Completing the square for a sech-type well in three-dimensional hyperbolic space

(a) A particle in three-dimensional hyperbolic space of curvature −1 has H = −∇² + V with V = sech⁴r − 60 sech⁶r (ħ²/2m = 1), where r is the distance from a fixed point. E₀ is its lowest energy. Bound E₀ from below by factorizing H, and from above by a trial state.
(b) As in (a), with V = 10 sech⁴r − 60 sech⁶r.
(c) As in (a), with V = 16 sech⁴r − 60 sech⁶r.

Bounds are rounded outwards (lower ones down, upper ones up). Gaps, and the percentages by which bounds miss, come from the rounded numbers as printed.

(a) The ground state has no node, so work among radial states. Here ∇²ψ = ψ″ + 2ψ′ coth r, with weight sinh²r. Put y = sech²r ∈ (0, 1], so that y′ = −2y tanh r, tanh²r = 1 − y and V = y² − 60y³.

For real W(r), integrating ‖ψ′ + Wψ‖² by parts gives H = A†A + U, with A = d/dr + W and U = V + div W − W², where div W = W′ + 2W coth r. As A†A ≥ 0, E₀ ≥ inf U, and a number lies under U if the difference can be written with no negative term.

With W = ay tanh r, U = (−a² + 3a + 1)y² + (a² − 60)y³, and inf U is largest near a = 11.7. For W = 12y tanh r,
  div W = 36y² and W² = 144y² − 144y³
  U = 84y³ − 107y²
  U + 155/6 = 155/6 − 107y² + 84y³ = (y − 5/6)²(13 + 84y) + 20(y − 11/12)² ≥ 0
so E₀ ≥ −155/6 > −25.84.

Upper bound. The mean energy of any trial state is at least E₀. The state ψ = (sech r)^a has ⟨yⁿ⁺¹⟩/⟨yⁿ⟩ = 2(a + n − 1)/(2a + 2n + 1), and kinetic energy 3a²/(2a + 1). So ⟨H⟩ = 3a²/(2a + 1) + 4a(a − 1)/((2a + 1)(2a + 3)) − 480a(a + 1)(a − 1)/((2a + 1)(2a + 3)(2a + 5)), which has a minimum near a = 10.2, and a = 10 gives E₀ ≤ 100/7 + 120/161 − 6336/161 = −3916/161 < −24.32.

So −25.84 ≤ E₀ ≤ −24.32, a gap of 6.0% of the binding energy (25.4 below the continuum at 1). Numerically (uncertified) E₀ ≈ −24.401. On the same scale the lower bound misses it by 5.7%, and the upper by 0.32%. In the numerical state, ⟨A†A⟩ makes up 12% of E₀ + 155/6 and ⟨U + 155/6⟩ the other 88%.

(b) Put y = sech²r ∈ (0, 1], so that y′ = −2y tanh r, tanh²r = 1 − y and V = 10y² − 60y³.

With W = ay tanh r, U = (−a² + 3a + 10)y² + (a² − 60)y³, and inf U is largest near a = 10.9. For W = 11y tanh r,
  div W = 33y² and W² = 121y² − 121y³
  U = 61y³ − 78y²
  U + 19 = 19 − 78y² + 61y³ = (y − 17/20)²(257/10 + 61y) + (1727/4000 − 153y/400) ≥ 0
so E₀ ≥ −19.

With W = (a + by) tanh r, U = 2a − a² + (a² − 2ab + a)y + (2ab − b² + 3b + 10)y² + (b² − 60)y³, and inf U is largest near a = 4.09 and b = 6.65. For W = (409/100 + 166y/25) tanh r,
  div W = 409/50 + 409y/100 + 498y²/25 and W² = 167281/10000 + 375871y/10000 − 6391y²/625 − 27556y³/625
  U = −85481/10000 − 334971y/10000 + 25091y²/625 − 9944y³/625
  U + 1781/100 = (1 − y)[(9944/625)(y − 1377/1808)² + 2979/90400] ≥ 0
so E₀ ≥ −1781/100 = −17.81.

Upper bound. The state ψ = (sech r)^a has ⟨yⁿ⁺¹⟩/⟨yⁿ⟩ = 2(a + n − 1)/(2a + 2n + 1), and kinetic energy 3a²/(2a + 1). So ⟨H⟩ = 3a²/(2a + 1) + 40a(a − 1)/((2a + 1)(2a + 3)) − 480a(a + 1)(a − 1)/((2a + 1)(2a + 3)(2a + 5)), which has a minimum near a = 9.33, and a = 19/2 gives E₀ ≤ 1083/80 + 323/44 − 6783/176 = −7771/440 < −17.661.

So −17.810 ≤ E₀ ≤ −17.661, a gap of 0.79% of the binding energy (18.8 below the continuum at 1). Numerically (uncertified) E₀ ≈ −17.7549. On the same scale the lower bounds −19.000 and −17.810 miss it by 6.6% and 0.29%, and the upper by 0.50%. In the numerical state, and for the last W, ⟨A†A⟩ makes up 3% of E₀ + 1781/100 and ⟨U + 1781/100⟩ the other 97%.

(c) Put y = sech²r ∈ (0, 1], so that y′ = −2y tanh r, tanh²r = 1 − y and V = 16y² − 60y³.

With W = ay tanh r, U = (−a² + 3a + 16)y² + (a² − 60)y³, and inf U is largest near a = 10.3. For W = 10y tanh r,
  div W = 30y² and W² = 100y² − 100y³
  U = 40y³ − 54y²
  U + 73/5 = 73/5 − 54y² + 40y³ = (y − 9/10)²(18 + 40y) + 1/50 ≥ 0
so E₀ ≥ −73/5 = −14.6.

With W = (a + by) tanh r, U = 2a − a² + (a² − 2ab + a)y + (2ab − b² + 3b + 16)y² + (b² − 60)y³, and inf U is largest near a = 3.46 and b = 6.71. For W = (69/20 + 168y/25) tanh r,
  div W = 69/10 + 69y/20 + 504y²/25 and W² = 4761/400 + 68931y/2000 − 756y²/625 − 28224y³/625
  U = −2001/400 − 62031y/2000 + 23356y²/625 − 9276y³/625
  U + 1351/100 = (y − 3/4)²(9442/625 − 9276y/625) + (97/10000 − 63y/10000) ≥ 0
so E₀ ≥ −1351/100 = −13.51.

Upper bound. The state ψ = (sech r)^a has ⟨yⁿ⁺¹⟩/⟨yⁿ⟩ = 2(a + n − 1)/(2a + 2n + 1), and kinetic energy 3a²/(2a + 1). So ⟨H⟩ = 3a²/(2a + 1) + 64a(a − 1)/((2a + 1)(2a + 3)) − 480a(a + 1)(a − 1)/((2a + 1)(2a + 3)(2a + 5)), which has a minimum near a = 8.68, and a = 17/2 gives E₀ ≤ 289/24 + 34/3 − 1615/44 = −1173/88 < −13.329.

So −13.510 ≤ E₀ ≤ −13.329, a gap of 1.3% of the binding energy (14.4 below the continuum at 1). Numerically (uncertified) E₀ ≈ −13.4406. On the same scale the lower bounds −14.600 and −13.510 miss it by 8.1% and 0.48%, and the upper by 0.78%. In the numerical state, and for the last W, ⟨A†A⟩ makes up 4% of E₀ + 1351/100 and ⟨U + 1351/100⟩ the other 96%.